A moment bootstrap for the pair-hopping model on the checkerboard lattice at n = 1

Spin-½ electrons move on an infinite two-dimensional lattice with sites A and B in each cell. Each cell's bonds, with the far end's cell offset in brackets, are of two types:
  α (sides): A–B, A–B(1,0), B–A(0,1), A–B(1,−1)
  β (diagonals): A–A(1,0), B–B(0,1)
Each site has six bonds.

  H = Σ_bonds [−t T_ij − W P_ij] + Σ_sites U d_i,

with T_ij = Σ_σ (c†_iσ c_jσ + h.c.), n_i = n_i↑ + n_i↓, d_i = n_i↑ n_i↓ and P_ij = c†_i↑ c†_i↓ c_j↓ c_j↑ + h.c. Here t = 1, W = 2 and U = −2. There is n = 1 electron per site, and e is the ground-state energy per site. Which families of operators raise the lower bound on e most?

Bounds on e are rounded outwards (lower ones down, upper ones up). Gaps and percentages come from the rounded bounds.

For any operators O_a, the matrix ⟨O_a† O_b⟩ is positive semidefinite. The expectation values (moments) of a ground state averaged over the symmetries of H obey this. So the least energy of all symmetric moments that do, and that have the given density, is a lower bound, which a sum of squares certifies. Sites are named by position, so B10 is site B of cell (1,0). The equation of motion
  [c↑(A11), H] = −[c↑(A01) + c↑(B10) + c↑(B11) + c↑(B20) + c↑(A21) + c↑(B21)] − 2 n↓(A11) c↑(A11) − 2 c†↓(A11) [c↓(A01) c↑(A01) + c↓(B10) c↑(B10) + c↓(B11) c↑(B11) + c↓(B20) c↑(B20) + c↓(A21) c↑(A21) + c↓(B21) c↑(B21)]
suggests which O to try.

Positive density matrices on single bonds, kept throughout, give e ≥ −10.4463. At that optimum the amplitudes g = ⟨c†_i↑ c_j↑⟩ around a site have Σg² = 6 × 0.4319² ≈ 1.119, above Pauli's limit ⟨n↑⟩(1 − ⟨n↑⟩) = 0.500 × 0.500 ≈ 0.250. Operators are taken from windows: those of radius 0 to 3, counted in bonds, around the sites A01 B10 A11 hold 3, 13, 33 and 61 sites. Taking as O every c_i and c†_i in the largest window gives −8.7999. That optimum has Σg² = 6 × 0.167² ≈ 0.167. The site is empty, spin up, spin down or doubly occupied with probabilities 0.4857, 0.0143, 0.0143 and 0.4857, for which Cauchy–Schwarz allows 0.0143(√0.4857 + √0.4857)² ≈ 0.028, so no state has these moments. Adding b_iσ = (2n_i,−σ − 1)c_iσ gives −7.5668. With windows of radius 0, 1, 2 and 3 this bound is −8.1566, −7.5852, −7.5691 and −7.5668.

Upper bounds come from trial states. Uncorrelated sites, filled at random so as to minimize just the on-site terms, have energy −1. A BCS state (on-site pair amplitudes up to 0.46) gives e ≤ −4.4733. Separate strips holding 7/9 of the bonds, in matrix-product states of bond dimension 50, give e ≤ −3.9946. A gap is the distance from a lower bound to −4.4733, relative to the energy −1 + 4.4733 = 3.4733 gained over the uncorrelated sites.

Each round now tries every remaining family and keeps the best. One-site operators fill the window of radius 1, and the others that of radius 0, which has 3 bonds. Here a pair i, j is a bond; a triple i, j, k is any three connected sites; ñ_i = n_i − 1; S is the spin. Adjoints and all spin components are included. The 4-site ρ is the density matrix of the sites A01 B10 A11 B11. A ground state also has ⟨[H, O]⟩ = 0, which is tried for number-conserving O of low degree whose equation needs no new moments. Each entry is the rise of the rounded lower bound, in percent of the distance 3.0935 from −7.5668 to the upper bound, and 0 stands for anything under 0.05.
family | new moments at first | round 1 | round 2 | round 3 | round 4 | round 5 | round 6
{n_i, n_i², S_i, c†_i c_j} | 80 | 62.2 | kept | kept | kept | kept | kept
{c_i c_i, c_i c_j} | 26 | 18.3 | 0 | 0 | 0 | 0 | 0
ñ_i c_j | 193 | 51.8 | 0.7 | 0.5 | 0.1 | 1.3 | kept
S_i c_j | 194 | 0.2 | 1.4 | 0.9 | 0.2 | 0.5 | 1.0
c†_i c_j c_j | 196 | 37.0 | 2.7 | 1.1 | 0.3 | kept | kept
S_i S_j | 2 | 0 | 0 | 0.2 | 0.1 | 0.1 | 0.1
ñ_i ñ_j | 2 | 0 | 0 | 0 | 0 | 0 | 0
{c†_i b_j, b†_i b_j} | 26 | 0 | 4.6 | kept | kept | kept | kept
S_i b_j | 194 | 0.2 | 0.8 | 0.2 | 0 | 0.1 | 0.3
ñ_i b_j | 193 | 49.8 | 0.9 | 0.6 | 0.1 | 1.3 | 0.2
c†_i c_j c_k | 361 | 0.1 | 0.4 | 0.1 | 0 | 0.1 | 0.2
ñ_i ñ_j c_k | 197 | 0 | 0 | 0 | 0 | 0 | 0
4-site ρ | 157 | 58.6 | 2.0 | 1.8 | kept | kept | kept
⟨[H, O]⟩ = 0 | 0 | no equations | no equations | no equations | no equations | 0 | 0
Once {n_i, n_i², S_i, c†_i c_j} is in, the gain from {c†_i b_j, b†_i b_j} grows from 0% to 4.6%. Once c†_i c_j c_j is in, the gain from ñ_i c_j grows from 0.1% to 1.3%. Most of what 4-site ρ offered in round 1 is also supplied by {n_i, n_i², S_i, c†_i c_j}. Most of what ñ_i c_j offered in round 1 is also supplied by {n_i, n_i², S_i, c†_i c_j}.

In the ladder each row adds to those above it. The last columns are some uncertified means at one optimum. Sums and limits use their unrounded values.
added | moments | largest matrix | seconds for this solve alone | lower bound | gap | d_i | T_ij on α | P_ij on α | T_ij on β | P_ij on β | Σg² | its Cauchy–Schwarz limit
bonds only | 18 | 4 | <0.1 | −10.4463 | 172% | 0.376 | 1.728 | 0.752 | 1.728 | 0.752 | 1.119 | 0.187
c_i | 66 | 61 | 0.1 | −8.7999 | 125% | 0.486 | 0.667 | 0.971 | 0.667 | 0.971 | 0.167 | 0.028
b_i | 174 | 122 | 0.5 | −7.5668 | 89% | 0.472 | 0.356 | 0.931 | 0.333 | 0.926 | 0.046 | 0.054
{n_i, n_i², S_i, c†_i c_j} | 254 | 122 | 0.7 | −5.6421 | 34% | 0.447 | 0.456 | 0.568 | 0.443 | 0.561 | 0.076 | 0.095
{c†_i b_j, b†_i b_j} | 361 | 122 | 0.7 | −5.5003 | 30% | 0.451 | 0.433 | 0.551 | 0.431 | 0.549 | 0.070 | 0.089
4-site ρ | 490 | 122 | 1 | −5.4442 | 28% | 0.456 | 0.421 | 0.545 | 0.422 | 0.545 | 0.066 | 0.080
c†_i c_j c_j | 675 | 128 | 1 | −5.4348 | 28% | 0.459 | 0.382 | 0.561 | 0.385 | 0.561 | 0.055 | 0.076
ñ_i c_j | 850 | 134 | 2 | −5.3948 | 27% | 0.466 | 0.334 | 0.576 | 0.338 | 0.576 | 0.042 | 0.064
S_i c_j | 1025 | 140 | 2 | −5.3648 | 26% | 0.467 | 0.313 | 0.581 | 0.317 | 0.581 | 0.037 | 0.061
all the others at once | 1937 | 161 | 7 | −5.3571 | 25% | 0.468 | 0.310 | 0.581 | 0.313 | 0.581 | 0.036 | 0.060
A spin with six neighbours has Σ_j S_i·S_j ≥ −2. In the row 'c_i', a site holds a spin with probability 0.029, which allows −0.058, yet the sum is −0.129. The later rows respect this to 0.01.

From the bound −5.3648 after round 6, leaving out {n_i, n_i², S_i, c†_i c_j} costs 0.1587; c_i costs 0.0794; c†_i c_j c_j costs 0.0705; {c†_i b_j, b†_i b_j} costs 0.0594; b_i costs 0.0554; ñ_i c_j costs 0.0547; S_i c_j costs 0.0300; 4-site ρ costs 0.0249.

The gap 0.8838 of the best bound splits among the terms of H by the difference of their uncertified means:
term | coefficient per site | mean in the bound | in the best trial state | part of the gap
d_i | −2 | 0.46780 | 0.46459 | 0.0064
T_ij on α bonds | −2 | 0.31023 | 0.29913 | 0.0222
P_ij on α bonds | −4 | 0.58141 | 0.44037 | 0.5642
T_ij on β bonds | −1 | 0.31288 | 0.30310 | 0.0098
P_ij on β bonds | −2 | 0.58122 | 0.44067 | 0.2811
These approximate parts add up to 0.8837.

Result: −5.3571 ≤ e ≤ −4.4733, a gap of 25%.